Ground state of 23 particles with the Yukawa repulsion exp(−2r)/r on a prolate spheroid

23 identical classical particles lie on the spheroid ρ² + (z/2)² = 1 (ρ is the distance from the z axis). Each of the 253 pairs adds v = exp(−2r)/r, with r the straight-line distance. Enclose the lowest energy E₀ over all configurations.

Bounds are rounded outwards (lower ones down, upper ones up). Gaps come from the printed bounds, and shares of the gap are rounded so that they add up.

The tangent in r² at r = 2.89 gives v ≥ 0.0046918 − 0.0004338r² (rounded outwards). All points lie in a ball of squared radius 4, so Σ_pairs r² ≤ 2116, and E₀ ≥ 0.2. A regular 23-gon at ρ = 1 has the distances 0.272, 0.54, 0.797, 1.039, 1.262, 1.462, 1.634, 1.776, 1.885, 1.958, 1.995. Unrounded, they give v = 2.13, 0.630, 0.255, 0.120, 0.0635, 0.0368, 0.0233, 0.0162, 0.0122, 0.0102, 0.00927, so E₀ ≤ 76.1.

The best of 600 numerical descents (point group Cs), with its particles grouped by place on the meridian, and with distances and energies from the unrounded positions:
particles | ρ | z | azimuths φ (°) | nearest r | Σv within
1 | 0.067 | 1.995 | 244 | 0.938 | 0
4 | 0.72 to 0.73 | 1.37 to 1.4 | 26 102 180 308 | 0.89 to 0.91 | 0.6894
1 | 0.861 | 1.016 | 244 | 0.919 | 0
5 | 0.97 to 0.98 | 0.38 to 0.52 | 0 64 128 189 298 | 0.98 to 1.02 | 0.6174
1 | 1 | 0.003 | 244 | 0.983 | 0
4 | 0.978 | −0.42 to −0.41 | 33 95 152 335 | 0.945 | 0.5061
2 | 0.921 | −0.778 | 208 280 | 0.956 | 0.1045
3 | 0.72 to 0.77 | −1.38 to −1.29 | 64 145 342 | 0.94 to 0.96 | 0.3285
1 | 0.616 | −1.576 | 244 | 0.837 | 0
1 | 0.113 | −1.987 | 64 | 0.837 | 0
Pairs between rows add 8.2745. The total, verified and rounded up, gives E₀ ≤ 10.521.

Let K(x, x′) = Σ_m K_m(s, s′) cos m(φ − φ′), s being the place on the meridian. If each K_m is a positive semidefinite form in a few functions of s, then Σ_ij K, with i = j included, is a sum of squares. Subtracting it and sharing the one-body terms among the pairs gives E₀ ≥ 253 min [v − 2K(x, x′) + W(x) + W(x′)] with W = −K(x, x)/22. With functions adapted to the trial configuration above, a semidefinite program picks K at sampled positions, and the minimum is then bounded rigorously on small cells that cover all positions. Its dual, the relaxed optimum, is a pair distribution that no configuration need have. The table gives its (uncertified) particle count and mean z in zones cut midway between the rows above, omitting zones with under 0.01 and merging neighbours whose means nearly coincide. Gaps are relative to 23a|v′(a)| = 10.6, with a = 0.945 the median nearest distance.
functions for m = 0, 1, … | relaxed optimum | lower bound | gap | seconds
5 3 1 | 1.49 at 1.91, 1.81 at 1.56, 2.75 at 0.82, 5.25 at 0.57, 0.69 at ≈0, 2.27 at −0.48, 5.54 at −0.78, 0.35 at −1.19, 1.57 at −1.66, 1.28 at −1.94 | 6.27 | 40% | 7.2
7 5 3 2 | 0.7 at 1.91, 3.58 at 1.56, 0.47 at 0.85, 6.68 at 0.55, 0.06 at ≈0, 6.97 at −0.55, 0.8 at −1.28, 3.16 at −1.59, 0.58 at −1.95 | 8.85 | 16% | 8.1
10 7 6 5 3 1 | 1.12 at 1.95, 3.45 at 1.4, 2.7 at 0.88, 3.65 at 0.35, 1.36 at −0.03, 3.24 at −0.34, 2.78 at −0.86, 2.83 at −1.33, 0.82 at −1.63, 1.05 at −1.97 | 10.252 | 2.5% | 8.0
13 11 10 8 7 5 3 2 | 0.94 at 1.98, 3.5 at 1.44, 1.91 at 0.97, 4.74 at 0.44, 0.88 at −0.01, 4.04 at −0.4, 1.7 at −0.8, 3.12 at −1.29, 1.24 at −1.57, 0.93 at −1.99 | 10.411 | 1.0% | 19
13 12 12 11 10 8 7 5 3 1 | 0.99 at 1.98, 3.68 at 1.42, 1.49 at 0.95, 4.92 at 0.46, 0.92 at −0.02, 3.96 at −0.4, 1.87 at −0.79, 3.21 at −1.33, 1.02 at −1.58, 0.94 at −1.98 | 10.419 | 0.96% | 15

A harmonic costs nothing on a thin ring where its own sum vanishes. On the trial's largest row, the unrounded angles give Σ_ij cos m(φ − φ′) = 0.52, 0.77, 0.92, 1.17, 5.81, 20.51, 0.54, 0.07, 0.43 for m = 1 to 9. Of the best kernel's gap of 0.102 (with shares from unrounded values), 28% is the trial's Σ_ij K, led by m = 3 (6%), m = 4 (5%), m = 1 (5%) and m = 0 (5%). Passing from sampled positions to whole cells loses 33%, and the rest is pairs above the minimum.

The number n of particles with |z| < 2 cos(9π/32) ≈ 1.269 is 13 in the trial and 14.35 in the best kernel's relaxed optimum. Adding up the table's zones by their means would give 13.16, but the cut runs through a zone. Once n is fixed, pairs with two, one or no particles there can have separate minima. For n = 13 a new kernel gives 78 × 0.041077 + 130 × 0.041205 + 45 × 0.041262 ≥ 10.417. One more kernel is made for n = 0 to 12 together and one for n = 14 to 23 together (38 s in all), and each n takes the best bound from any kernel, the earlier ones included:
n | E, at least
0 to 7 | 10.527
8 | 10.507
9 | 10.486
10 | 10.466
11 | 10.445
12 | 10.425
13 to 23 | 10.419
Bounds above 10.521 rule out all but n = 8 to 23 for a ground state. In all, 10.419 ≤ E₀ ≤ 10.521, a gap of 0.96% against the tangent's 97%.